Free energy of a spin-1/2 Heisenberg cluster on a 2×5 grid with both diagonals

Quantum spins a, b, c, d, e, f, g, h, i, j of size 1/2 have H = ΣJ S·S′ = a·b + a·f + a·g + b·c + b·f + b·g + b·h + c·d + c·g + c·h + c·i + d·e + d·h + d·i + d·j + e·i + e·j + f·g + g·h + h·i + i·j. With ħ and Boltzmann's constant 1, bound F = −T ln Z at T = 1.

Bounds are rounded outwards (lower ones down, upper ones up), and the gaps between them come from the printed numbers.

There are 2¹⁰ = 1024 states. With X = S(S + 1) = 3/4, the means mₙ of Hⁿ over them are m₁ = 0, m₂ = ΣJ²XX′/3 = (21×(3/4)²)/3 = 63/16 and, with 16 triangles, m₃ = (2/3)ΣΠ(JX) − ΣJ³XX′/6 = (2/3)(16×27/64) − (189/16)/6 = 81/32. Exact integer traces give the next ones as 10629/256, 18225/256, 2753955/4096, 15076299/8192.

Adding angular momenta, b·(a + c + f + g + h) ≥ −7/4, (a·f + a·g + f·g) ≥ −3/4, d·(c + h) ≥ −1, (c·g + c·h + g·h) ≥ −3/4, i·(c + d + e + h + j) ≥ −7/4 and (d·e + d·j + e·j) ≥ −3/4, so H ≥ −27/4. Parallel spins give the ceiling 21/4.

Z/1024 is the mean over the spectrum of φ(x) = exp(−x), whose derivatives alternate in sign. A Gauss, Radau or Lobatto rule replaces the spectrum by a few weighted nodes with the same first K moments. It fixes none, one or both of those two ends as nodes, and the others are the roots of an orthogonal polynomial. By Hermite's remainder it overestimates Z if it has a node at −27/4, and otherwise underestimates it.
K = 2: Radau gives (7/88) φ(−27/4) + (81/88) φ(7/12) ≈ 67.94 + 0.51, so F ≥ −11.158.
   Radau gives (7/8) φ(−3/4) + (1/8) φ(21/4) ≈ 1.852 + 0.001, so F ≤ −7.548.
K = 3: Lobatto gives (63/1936) φ(−27/4) + 0.8807 φ(−15/56) + (143/1648) φ(21/4) ≈ 27.79 + 1.15 + 0.0005, so F ≥ −10.297.
   Gauss, from the roots of 112x² − 72x − 441, gives 0.5800 φ((9 − 12√22)/28) + 0.4200 φ((9 + 12√22)/28) ≈ 3.139 + 0.041, so F ≤ −8.088.
K = 4: Radau, from the roots of 2288x² − 3552x − 7795, gives 0.01008 φ(−27/4) + 0.6698 φ(−1.226) + 0.3201 φ(2.779) ≈ 8.61 + 2.28 + 0.02, so F ≥ −9.322.
   Radau, from the roots of 3024x² + 2912x − 8265, gives 0.40711 φ(−2.2034) + 0.5526 φ(1.240) + 0.04030 φ(21/4) ≈ 3.687 + 0.160 + 0.0002, so F ≤ −8.278.
K = 5: Lobatto, from the roots of 29296x² + 5904x − 86045, gives 0.003892 φ(−27/4) + 0.49578 φ(−1.8175) + 0.4676 φ(1.616) + 0.03270 φ(21/4) ≈ 3.324 + 3.052 + 0.093 + 0.0002, so F ≥ −8.799.
   Gauss, from the roots of x³ − 1.4160x² − 9.6344x + 3.0442, gives 0.26824 φ(−2.6512) + 0.59064 φ(0.3052) + 0.14112 φ(3.762) ≈ 3.801 + 0.435 + 0.003, so F ≤ −8.375.
K = 6: Radau, from the roots of x³ − 2.527x² − 7.909x + 6.830, gives 0.0016267 φ(−27/4) + 0.35681 φ(−2.2734) + 0.53693 φ(0.7399) + 0.10463 φ(4.061) ≈ 1.389 + 3.465 + 0.256 + 0.002, so F ≥ −8.564.
   Radau, from the roots of x³ + 1.1438x² − 7.1694x − 3.9521, gives 0.16293 φ(−3.0631) + 0.5424 φ(−0.5273) + 0.2718 φ(2.447) + 0.02290 φ(21/4) ≈ 3.486 + 0.919 + 0.024 + 0.0001, so F ≤ −8.419.

Twenty traces took 0.7 s. Gaps are relative to −T ln 1024 − F, which is 1.51 at the last row's midpoint, and some odd K are skipped.
K | F ≥ | F ≤ | gap
6 | −8.564 | −8.419 | 9.6%
7 | −8.473 | −8.433 | 2.6%
8 | −8.451 | −8.439 | 0.79%
9 | −8.4433 | −8.4408 | 0.17%
10 | −8.44170 | −8.44117 | 0.035%
12 | −8.441286 | −8.441266 | 0.0013%
14 | −8.44127053 | −8.44127000 | 3.5×10⁻⁵%
For the lower bound at K = 6, the bond-by-bond floor −63/4 gives −11.259, and the floor −4.59 from a certified diagonalization gives −8.473.

The susceptibility has χT = tr M²e^(−H/T)/Z, with M = ΣSᶻ. The same rules bound that trace, on the spectrum weighted by M², and it is divided by the opposite bound on Z. The mean of M² over all states is ΣX/3 = 5/2, that of M²H is (2/9)ΣJXX′ = 21/8, and higher powers of H give 417/32, 4881/128, 96485/512, 1579861/2048. With K = 12:
T | F ≥ | F ≤ | χT ≥ | χT ≤
4 | −28.190 | −28.189 | 1.939 | 1.940
2 | −14.729 | −14.728 | 1.540 | 1.541
1 | −8.442 | −8.441 | 1.049 | 1.051
1/2 | −5.86 | −5.84 | 0.61 | 0.66
1/4 | −5.61 | −4.94 | 0.03 | 15.09